Barta bounds for the 7gφ level of ClC²²⁺ at R = 1

An electron in ℝ³ has H = −½Δ − 17/r_A − 6/r_B in atomic units, with A and B fixed 1 apart. With ξ = r_A+r_B and η = r_B−r_A, 7gφ is ρ³e^(3iφ)f(ξ)g(η), in cylindrical ρ and φ, where f has 2 nodes and g has one node. We enclose its energy E without any integral.

Bounds are rounded outwards (lower ones down, upper ones up). Gaps come from the printed bounds.

For E = −2p², 2r_Ar_B(H−E) acts on fg as the sum of
X = −(ξ²−1)∂² − 8ξ∂ + p²(ξ²−1) − 23ξ and Y = −(1−η²)∂² + 8η∂ + p²(1−η²) − 11η.
X's third eigenvalue α and Y's second β grow with p and cancel at 7gφ, so α + β ≥ 0 at some p proves E ≥ −2p². Barta's inequality, applied between the nodes, keeps them within the ranges of Xf/f and Yg/g for trial functions with the right numbers of nodes. These ratios have poles unless Xf and Yg vanish at the nodes.

From below, take p = 1.62, t = (ξ−1)/(ξ+1) in [0,1), and f = (ξ+1)^(3.1) e^(−1.62ξ)h(t). Then Xf/f has the term (3.24×7.1 − 23)ξ ≥ 0.004, and the rest is −22.444 − 18.91t − [t(1−t)²h″ + (4 − 2.28t − 8.2t²)h′]/h. Put h = (t−0.452)(t−0.646)exp(∫v dt) with v ≈ 0.4228 − 0.0781t, which makes Xf vanish at 0.452 and 0.646. That makes the rest
−9.0939 − 0.8134t + 1.4119t² − 0.5670t³ + 0.0783t⁴ − 0.0061t⁵,
whose turning and end values are −9.0939 at t = 0, −9.2289 at 0.36 and −8.9902 at 1. Adding the ξ term's 0.004, α ≥ −9.225.
Put g = (η−0.27)exp(∫v dη) with v = ℓ + (η−0.27)(0.14), where ℓ ≈ 1.1649 has the least degree that makes Yg vanish at 0.27. Then Yg/g = 2.6244 − 11η − 2.6244η² − (1−η²)(1.4104 + 0.3156η + 0.0196η²) + 8η(1.1271 + 0.14η) − (−8.3491 − 2.3298η − 0.28η²), the last bracket coming from differentiating the factor (η−0.27). That is
9.5631 + 0.0312η + 0.1664η² + 0.3156η³ + 0.0196η⁴,
which runs from 9.4022 at η = −1 to 10.0959 at 1. So β ≥ 9.402, α + β ≥ 0.177, and E ≥ −2(1.62)² ≥ −5.249. Here and below, coefficients are shown rounded, but each step and value uses the exact ones.

From above, take p = 1.61, and f = (ξ+1)^(3.1428) e^(−1.61ξ)h(t). Then Xf/f has the term (3.22×7.1428 − 23)ξ ≤ −0.000184, and the rest is −22.6910 − 19.3056t − [t(1−t)²h″ + (4 − 2.1544t − 8.2856t²)h′]/h. Put h = (t−0.45628)(t−0.64903)exp(∫v dt) with v ≈ 0.4708 − 0.1573t, which makes Xf vanish at 0.45628 and 0.64903. That makes the rest
−9.6446 − 0.2976t + 1.0445t² − 1.0597t³ + 0.1977t⁴ − 0.0248t⁵,
whose turning and end values are −9.6446 at t = 0, −9.6705 at 0.20, −9.6517 at 0.56 and −9.7845 at 1. Adding the ξ term's −0.000184, α ≤ −9.644.
Put g = (η−0.265)exp(∫v dη) with v = ℓ + (η−0.265)(0.1086), where ℓ ≈ 1.1401 has the least degree that makes Yg vanish at 0.265. Then Yg/g = 2.5921 − 11η − 2.5921η² − (1−η²)(1.3435 + 0.2414η + 0.0118η²) + 8η(1.1113 + 0.1086η) − (−8.3870 − 2.2801η − 0.2172η²)
= 9.6356 − 0.0710η − 0.1743η² + 0.2414η³ + 0.0118η⁴,
whose turning and end values are 9.3027 at η = −1, 9.6415 at −0.15, 9.5838 at 0.62 and 9.6434 at 1. So β ≤ 9.644, α + β ≤ 0, and E ≤ −2(1.61)² ≤ −5.1842.

At p = 1.62, α's floor −9.225 becomes −11.53 with the node 0.452 at 0.442, −21.24 with the node 0.452 at 0.462, −37.35 with the node 0.646 at 0.636 and −13.46 with the node 0.646 at 0.656. At p = 1.62, β's floor 9.402 becomes 7.52 with the node 0.27 at 0.22, 7.13 with the node 0.27 at 0.32 and 7.97 without the coefficient 0.14. Without (ξ+1)^(3.1), Xf/f would fall like −10.04ξ and give no bound.

Tuning p, the nodes and the polynomials in the two exponents, of the listed degrees in t and η, gives these bounds on E. It starts from a fit to the finite-difference results below. The slack is how far the floors lie under α and β at the true p.
degrees | lower | upper | gap/(−E) | slack under α, β | time
2, 1 | −5.34 | −5.15 | 3.7% | 0.01, 1 | 0.1 s
2, 2 | −5.202 | −5.185 | 0.33% | 0.01, 0.07 | 90 ms
3, 3 | −5.1921 | −5.1910 | 0.021% | 0.0003, 0.005 | 90 ms
3, 4 | −5.19144 | −5.19113 | 0.0060% | 0.0003, 1×10⁻⁵ | 0.1 s
4, 5 | −5.191408 | −5.191392 | 0.00031% | 5×10⁻⁵, 7×10⁻⁶ | 0.1 s

Finite differences, uncertified, give E ≈ −5.19140 and α = −β ≈ −9.610, with f vanishing at t ≈ 0.456 and 0.649 and g vanishing at η ≈ 0.266.